Two electrons in BH₄⁷⁺, with neighbouring nuclei 0.8 bohr apart

Nuclei of charges 5, 1, 1, 1 and 1 are fixed at the apex and then round the base of a square pyramid with all edges 0.8 bohr. In atomic units and in the continuum, an electron has h = −∇²/2 − Σ Zₖ/rₖ. Bound the lowest level E of H = h₁ + h₂ + 1/r₁₂.

Final and intermediate bounds are rounded outwards (lower ones down, upper ones up). Gaps come from the printed bounds.

1. The united atom. Sharing the kinetic energy and the repulsion as 5/9, 1/9, 1/9, 1/9, 1/9 makes H an average of ions of charge 9. Their bare ground state has ⟨r₁₂⟩ = 35/144, so Bazley's projection gives E ≥ −81 + min(144/35, 243/8) = −2691/35 ≥ −76.89.

2. The two lowest levels e₁ and e₂ of h. With K = (κ² − ∇²)/2, each 1/rₖ is K/κ on e^(−κrₖ) and at most K/(2κ) on its K-orthogonal complement (Coulomb Sturmians). In K's inner product their normalized overlap is S = (1 + κd)e^(−κd) at distance d. So h's nth level is at least −κ²/2 if Σ Zₖ + λₙ ≤ 2κ, where λₙ is the nth largest eigenvalue of SₖₗZₗ.
At κ = 7.01, S is at most 0.0243 (d = 0.8) and 0.0033 (d = 0.8√2), and λ₁ is at most the largest row sum with the weights 1, 0.031, 0.031, 0.031, 0.031:
nucleus 1: 5 + 0.124·0.0243 ≤ 5.004
nuclei 2, 3, 4 and 5: 1 + (5.062·0.0243 + 0.031·0.0033)/0.031 ≤ 4.972
As 9 + 5.004 ≤ 2·7.01, e₁ ≥ −7.01²/2 ≥ −24.58.
At κ = 5.10, S, rounded up by less than 0.001, is 0.086 and 0.022, and by interlacing λ₂ is at most the largest absolute row sum after removing nucleus 1:
nuclei 2, 3, 4 and 5: 1 + 2·0.086 + 0.022 = 1.194
As 9 + 1.194 ≤ 2·5.10, e₂ ≥ −13.01. Without repulsion, E ≥ −2·24.58 = −49.16.

3. Projecting on the unknown orbital. With Δ = e₂ − e₁, the dipole sum rule limits each coordinate's variance in h's ground state to 1/(2Δ), so ⟨r₁₂⟩ ≤ √(3/Δ) for two electrons in it. Bazley's bound 2e₁ + min(√(Δ/3), Δ) rises with both levels, so their lower bounds may stand in.
E ≥ −2·24.58 + min(√(11.57/3), 11.57) ≥ −47.20.

4. A trial state. Put both electrons in e^(−s) at nucleus 1, with s = 4.7r. Its kinetic energy is (1/2)·4.7², its self-repulsion is (5/8)·4.7, and its potential is 4.7·v(s), with v = 1/s − (1/s + 1)e^(−2s).
Charge 5 at the centre: v = 1.
Charge 4 at distance 0.8: s = 3.76 and v ≥ 0.26527.
So E ≤ 4.7² − 9.4·(5 + 4·0.26527) + (5/8)·4.7 ≤ −31.94.

Result: −47.20 ≤ E ≤ −31.94. Relative to the trial state's total binding, 31.94, the gaps are 141% (united atom), 53.9% (no repulsion) and 47.8% (sum rule). A Gaussian basis gives e₁ ≈ −17.56 and e₂ ≈ −8.80 (uncertified), with which step 3 would give −33.41.

Second case. Nuclei of charges 5, 1, 1, 1 and 1 are fixed at the apex and then round the base of a square pyramid with all edges 1.4 bohr.

1. The united atom. As in the last case.

2. The two lowest levels e₁ and e₂ of h.
At κ = 7.01, S is at most 0.0006 (d = 1.4) and 0.0001 (d = 1.4√2), and λ₁ is at most the largest row sum with the weights 1, 0.01, 0.01, 0.01, 0.01:
nucleus 1: 5 + 0.04·0.0006 ≤ 5.001
nuclei 2, 3, 4 and 5: 1 + (5.02·0.0006 + 0.01·0.0001)/0.01 ≤ 1.302
As 9 + 5.001 ≤ 2·7.01, e₁ ≥ −7.01²/2 ≥ −24.58.
At κ = 5.01, S, rounded up by less than 0.001, is 0.008 and 0.001, and by interlacing λ₂ is at most the largest absolute row sum after removing nucleus 1:
nuclei 2, 3, 4 and 5: 1 + 2·0.008 + 0.001 = 1.017
As 9 + 1.017 ≤ 2·5.01, e₂ ≥ −12.56. Without repulsion, E ≥ −2·24.58 = −49.16.

3. Projecting on the unknown orbital.
E ≥ −2·24.58 + min(√(12.02/3), 12.02) ≥ −47.16.

4. A trial state. Put both electrons in e^(−s) at nucleus 1, with s = 4.7r. Its kinetic energy is (1/2)·4.7², its self-repulsion is (5/8)·4.7, and its potential is 4.7·v(s), with v = 1/s − (1/s + 1)e^(−2s).
Charge 5 at the centre: v = 1.
Charge 4 at distance 1.4: s = 6.58 and v ≥ 0.15197.
So E ≤ 4.7² − 9.4·(5 + 4·0.15197) + (5/8)·4.7 ≤ −27.68.

Result: −47.16 ≤ E ≤ −27.68. Relative to the trial state's total binding, 27.68, the gaps are 178% (united atom), 77.6% (no repulsion) and 70.4% (sum rule). A Gaussian basis gives e₁ ≈ −15.36 and e₂ ≈ −6.83 (uncertified), with which step 3 would give −29.03.